Moment hierarchy for the spin-1/2 XY model in a field on the trellis lattice, J = (1, 1, 1), h = 1

Spins 1/2 with Pauli matrices X, Y, Z sit on the infinite trellis lattice (3³.4²). Its 2D cell has two sites (A1, A2), and A1(1,0) is A1 shifted by (1,0) cells. Each cell's five bonds form three symmetry classes:
class 1, J₁ = 1: A1–A1(1,0), A2–A2(1,0) (making chains)
class 2, J₂ = 1: A1–A2, A1–A2(1,0) (making chains)
class 3, J₃ = 1: A1–A2(0,1) (making dimers)
H = Σ J (XᵢXⱼ + YᵢYⱼ) − h Σ Zᵢ counts each bond once, with h = 1. Bound the ground-state energy per site, e.

Bounds and proved ranges are rounded outwards (lower ends down, upper ends up). Gaps and percentages come from the printed numbers.

Let t₁, t₂, t₃ be the means of ⟨XX + YY⟩ over each class and m that of ⟨Z⟩ over the sites. Then e = t₁ + t₂ + 0.5 t₃ − m. Averaged over spin rotations about z, a bond has ⟨XX⟩ = ⟨YY⟩ = t/2. Squares give a first bound. Products are symmetrized, so that anticommuting strings cancel, and a string outside H is bounded by ±1.
Call A1 site 0 and A1(1,0), A1(−1,0), A2, A2(1,0), A2(0,1) sites 1 to 5, with T₁ = X₀X₁+X₀X₂+Y₀Y₁+Y₀Y₂, T₂ = X₀X₃+X₀X₄+Y₀Y₃+Y₀Y₄, T₃ = X₀X₅+Y₀Y₅ and T₄ = Z₀. For V = −3.2 − 0.47 T₁ − 0.44 T₂ − 0.5 T₃ + T₄,
  0 ≤ V² = 10.24 + 3.008 T₁ + 2.816 T₂ + 3.2 T₃ − 6.4 T₄ + 0.2209 T₁² + 0.4136 T₁T₂ + 0.47 T₁T₃ − 0.94 T₁T₄ + 0.1936 T₂² + 0.44 T₂T₃ − 0.88 T₂T₄ + 0.25 T₃² − T₃T₄ + T₄².
On average T₁ = 2t₁, T₂ = 2t₂, T₃ = t₃, T₄ = m, T₁² ≤ 12, T₁T₂ ≤ 4 + 2t₂, T₁T₃ ≤ 4, T₁T₄ = 0, T₂² ≤ 8 + 2t₁, T₂T₃ ≤ 4, T₂T₄ = 0, T₃² ≤ 4, T₃T₄ = 0 and T₄² = 1, so 6.4032 t₁ + 6.4592 t₂ + 3.2 t₃ − 6.4 m ≥ −21.734.
Multiplying by 0.1548 gives e ≥ −3.36443 + R, with the remainder R = 0.00879 t₁ + 0.00012 t₂ + 0.00464 t₃ − 0.00928 m (rounded away from zero). Since t₁ ≥ −2, t₂ ≥ −2, t₃ ≥ −2 and m ≤ 1, R ≥ −0.03638. So e ≥ −3.4009.

Any state bounds e from above. These repeat a unit along the given cell vectors, perhaps with commuting or disjoint gates on top, so that interval arithmetic can evaluate them on the infinite lattice.
optimized unit | repeated by | e ≤
ten unentangled spins | (3,−1) (2,1) | −1.7725
ten spins with 25 commuting gates exp(−iθSᶻSᶻ), one a bond, in local axes | (3,−1) (2,1) | −1.8779
one 14-site cluster | (3,−1) (1,2) | −1.8540
one 10-site cluster joined by two 4-site and one 2-site gate | (3,−1) (2,1) | −1.8934

The matrix ⟨P†Q⟩ over any list of operators is positive semidefinite in every state. A ground state averaged over symmetries keeps its energy, so entries can be equated under translations and 4 point operations, and many vanish or coincide by spin symmetries and time reversal. Optimizing over the remaining entries, or moments, is a semidefinite program, whose dual certificate is verified in interval arithmetic. The list is centred on A1, with 1 included, and reach is the sum of an operator's sites' distances from the centre, in bonds. For example, with A1, A1(1,0), A2, A2(0,1) as sites 0 to 3, the matrix's real part includes
P \ Q | X₀ | X₁ | X₂ | iZ₀Y₂ | iZ₀Y₃
X₀ | 1 | (1/2)t₁ | (1/2)t₂ | (1/2)t₂ | (1/2)t₃
X₁ | (1/2)t₁ | 1 | ⟨X₁X₂⟩ | 0 | 0
X₂ | (1/2)t₂ | ⟨X₁X₂⟩ | 1 | −⟨Z₀Z₂⟩ | 0
iZ₀Y₂ | (1/2)t₂ | 0 | −⟨Z₀Z₂⟩ | 1 | ⟨Y₂Y₃⟩
iZ₀Y₃ | (1/2)t₃ | 0 | 0 | ⟨Y₂Y₃⟩ | 1

rung | operators added (how many) | moments | e ≥ | relative gap to −1.8934 | uncertified t₁, t₂, t₃, m | seconds
1 | X, Y, Z to reach 1 (18); H's own bond strings to reach 1 (10) | 24 | −2.4382 | 29% | −1.09, −0.44, −1.29, 0.26 | <0.1
2 | X, Y, Z to reach 2 (48); H's own bond strings to reach 2 (16) | 85 | −2.4366 | 29% | −1.08, −0.43, −1.30, 0.27 | <0.1
3 | other Pauli strings on bonds to reach 2 (56) | 189 | −2.1501 | 14% | −1.02, −0.27, −1.26, 0.22 | 0.1
4 | products of spins two steps apart to reach 2 (153) | 675 | −2.0892 | 10% | −1.01, −0.26, −1.24, 0.20 | 0.8
5 | three-spin products to reach 2 (270) | 756 | −2.0550 | 8.5% | −1.00, −0.24, −1.20, 0.22 | 2
6 | X, Y, Z to reach 4 (153); H's own bond strings to reach 4 (56); other Pauli strings on bonds to reach 4 (196); products of spins two steps apart to reach 3 (261) | 6548 | −2.0186 | 6.6% | −0.98, −0.23, −1.18, 0.22 | 79
Three-spin products live on connected triples.

Starting from rung 5's −2.0550, each group of operators is either dropped or extended by one shell, and the extensions' gains were used to choose rung 6:
operators | e ≥ if dropped | next reach (how many) | moments | e ≥ if extended
X, Y, Z | −2.0555 | 3 (93) | 1758 | −2.0444
H's own bond strings | −2.0550 | 3 (44) | 1202 | −2.0498
other Pauli strings on bonds | −2.0588 | 3 (154) | 2015 | −2.0382
products of spins two steps apart | −2.0795 | 3 (261) | 2100 | −2.0460
three-spin products | −2.0892 | not run | – | –
Dropping three-spin products costs most, 0.0342 or 21% of that rung's gap. Of the extensions that were run, that of other Pauli strings on bonds gains most, 0.0168 or 10% of that rung's gap. Adding other Pauli strings on bonds gained 0.2865 at first, but only 0.0038 of that is lost by dropping them now.

Rung 6 raises the −3.4009 worked out above to −2.0186, with a separate certificate that isn't printed. So −2.0186 ≤ e ≤ −1.8934, which is 0.1209 to 0.2461 below the unentangled state's −1.7725. Diagonalizing 14 sites with periods (3,−1) (1,2) gives an uncertified −1.9771. Minimizing and maximizing a mean under rung 5 and e ≤ −1.8934 bounds it too.
symmetry-averaged mean | rung 6, uncertified | best trial state | proved range
t₁ | −0.976 | −0.819 | −1.295 to −0.432
t₂ | −0.231 | −0.282 | −0.599 to 0.041
t₃ | −1.181 | −1.066 | not run
m | 0.221 | 0.260 | −0.055 to 0.510
XX on A1–A2(1,1) (2 steps) | 0.420 | not run | 0.141 to 0.582
XX on A1–A2(−1,0) (2 steps) | 0.225 | not run | −0.134 to 0.560
XX on A1–A2(2,1) (3 steps) | −0.282 | not run | −0.667 to 0.367
XX on A1–A1(1,1) (3 steps) | −0.218 | not run | not run
XX on A1–A1(2,1) (4 steps) | 0.318 | not run | not run

At other values of h, rung 5 and a state with commuting gates, its repeating unit and angles chosen afresh for each row, give these bounds, beside the rung's uncertified means:
h | e ≥ | e ≤ | relative gap | t₁ | t₂ | t₃ | m | XX on A1–A2(1,1)
0.25 | −1.9624 | −1.7552 | 12% | −1.04 | −0.26 | −1.30 | 0.04 | 0.43
0.5 | −1.9785 | −1.7796 | 11% | −1.03 | −0.26 | −1.28 | 0.09 | 0.43
0.75 | −2.0090 | −1.8204 | 10% | −1.02 | −0.25 | −1.25 | 0.15 | 0.43
1.25 | −2.1169 | −1.9526 | 8.4% | −0.96 | −0.23 | −1.15 | 0.28 | 0.43
1.5 | −2.1954 | −2.0451 | 7.3% | −0.91 | −0.21 | −1.09 | 0.35 | 0.41
2 | −2.4036 | −2.2855 | 5.2% | −0.79 | −0.18 | −0.93 | 0.49 | 0.37